Five electrons on a sphere around a monopole

Five electrons move on a continuous sphere of radius R = 0.5 bohr, pierced evenly by three flux quanta (all Landau levels, no Zeeman term). In units of R and ħ²/mR², and with kinetic momenta π, H = Σ½πᵢ² + ΣV over ten pairs, with V = 0.5/r along the chord r. E is the lowest level with S = 1/2, L = 7/2.

Bounds are rounded outwards (lower ones down, upper ones up). Gaps come from the printed numbers.

Shells l = 3/2, 5/2, 7/2, 9/2, … have energies 0.75, 3.25, 6.75, 11.25, … This symmetry first occurs in the configuration (3/2)⁵, and has 1, 6, 19, 7, 26, 40, 17, … multiplets at kinetic energies 3.75, 6.25, 8.75, 9.75, 11.25, 12.25, 13.75, … So r ≤ 2 gives E ≥ 3.75 + 10 × 0.25 = 6.25.

In Legendre polynomials 1/r = ΣPₖ and r = 4/3 − (4/5)P₁ − (4/21)P₂ − (4/45)P₃ − … By exchange symmetry and angular momentum J, that state and the first of some other symmetries have these numbers of pairs.
pair | J | ⟨1/r⟩ = ⟨P₀⟩ + ⟨P₁⟩ + … | ⟨r⟩ | S = 1/2, L = 7/2 | S = 1/2, L = 5/2 | S = 3/2, L = 3/2 | S = 1/2, L = 3/2
(3/2)², antisymmetric | 0 | 1 − 3/5 + 1/5 − 1/35 = 4/7 | 16/9 | 3/4 | 3/4 | 5/4 | 2
(3/2)², antisymmetric | 2 | 1 − 3/25 − 3/25 − 1/175 = 132/175 | 2288/1575 | 21/4 | 21/4 | 25/4 | 4
(3/2)², symmetric | 1 | 1 − 11/25 + 1/25 + 3/175 = 108/175 | 176/105 | 3/4 | 29/20 | 3/4 | 6/5
(3/2)², symmetric | 3 | 1 + 9/25 + 1/25 + 1/1225 = 1716/1225 | 2288/2205 | 13/4 | 51/20 | 7/4 | 14/5
For S = 1/2, L = 7/2, first order is 3.75 + 0.5 × (0.4286 + 3.9600 + 0.4629 + 4.5527), so E ≤ 8.453. Bazley's V ≥ Π(ΠV⁻¹Π)⁻¹Π, with Π projecting on this configuration, puts 1/⟨r⟩ for ⟨1/r⟩, giving 3.75 + 0.5 × (0.4219 + 3.6140 + 0.4474 + 3.1321) ≈ 7.558, but the untouched levels start at 6.25, so only that much is proved.

Projecting V + c on all products under a kinetic cut leaves the others above cut − 10c. For example 1/(V + 0.9) ≈ 0.755 − 0.182P₁ − 0.113P₂ − 0.0772P₃ − … Against Rayleigh–Ritz there, relative to the Coulomb shift 4.54:
cut | multiplets | c | lower | upper | gap | time
8.75 | 7 | 0 | 7.796 | 8.365 | 13% | 30 ms
9.75 | 26 | 0.1 | 7.957 | 8.328 | 8.2% | 0.16 s
12.25 | 59 | 0.3 | 8.009 | 8.322 | 6.9% | 0.18 s
14.75 | 122 | 0.6 | 8.081 | 8.303 | 4.9% | 0.44 s
18.25 | 353 | 0.9 | 8.123 | 8.294 | 3.8% | 2.7 s
At the last cut c = 0 would give 8.062. Altogether 8.123 ≤ E ≤ 8.294. In the trial state's main configurations, the projected (and trial) state has weight 0.972 (0.960) in (3/2)⁵, 0.022 (0.029) in (3/2)⁴(5/2), 0.004 (0.007) in (3/2)³(5/2)² and 0.001 (0.002) in (3/2)³(5/2)(7/2), and its pairs average P₁ ≈ −0.064 (−0.069), P₂ ≈ −0.039 (−0.043) and P₃ ≈ −0.005 (−0.008).

The same method encloses those other symmetries' lowest levels.
symmetry | first in | first order | lowest level | against E
S = 1/2, L = 5/2 | (3/2)⁵ | 3.75 + 0.5 × (0.4286 + 3.9600 + 0.8949 + 3.5721) ≈ 8.178 | [7.88, 8.07] | 0.053 to 0.414 below
S = 3/2, L = 3/2 | (3/2)⁵ | 3.75 + 0.5 × (0.7143 + 4.7143 + 0.4629 + 2.4514) ≈ 7.921 | [7.73, 7.84] | 0.283 to 0.564 below
S = 1/2, L = 3/2 | (3/2)⁵ | 3.75 + 0.5 × (1.1429 + 3.0171 + 0.7406 + 3.9223) ≈ 8.161 | [7.86, 8.06] | 0.063 to 0.434 below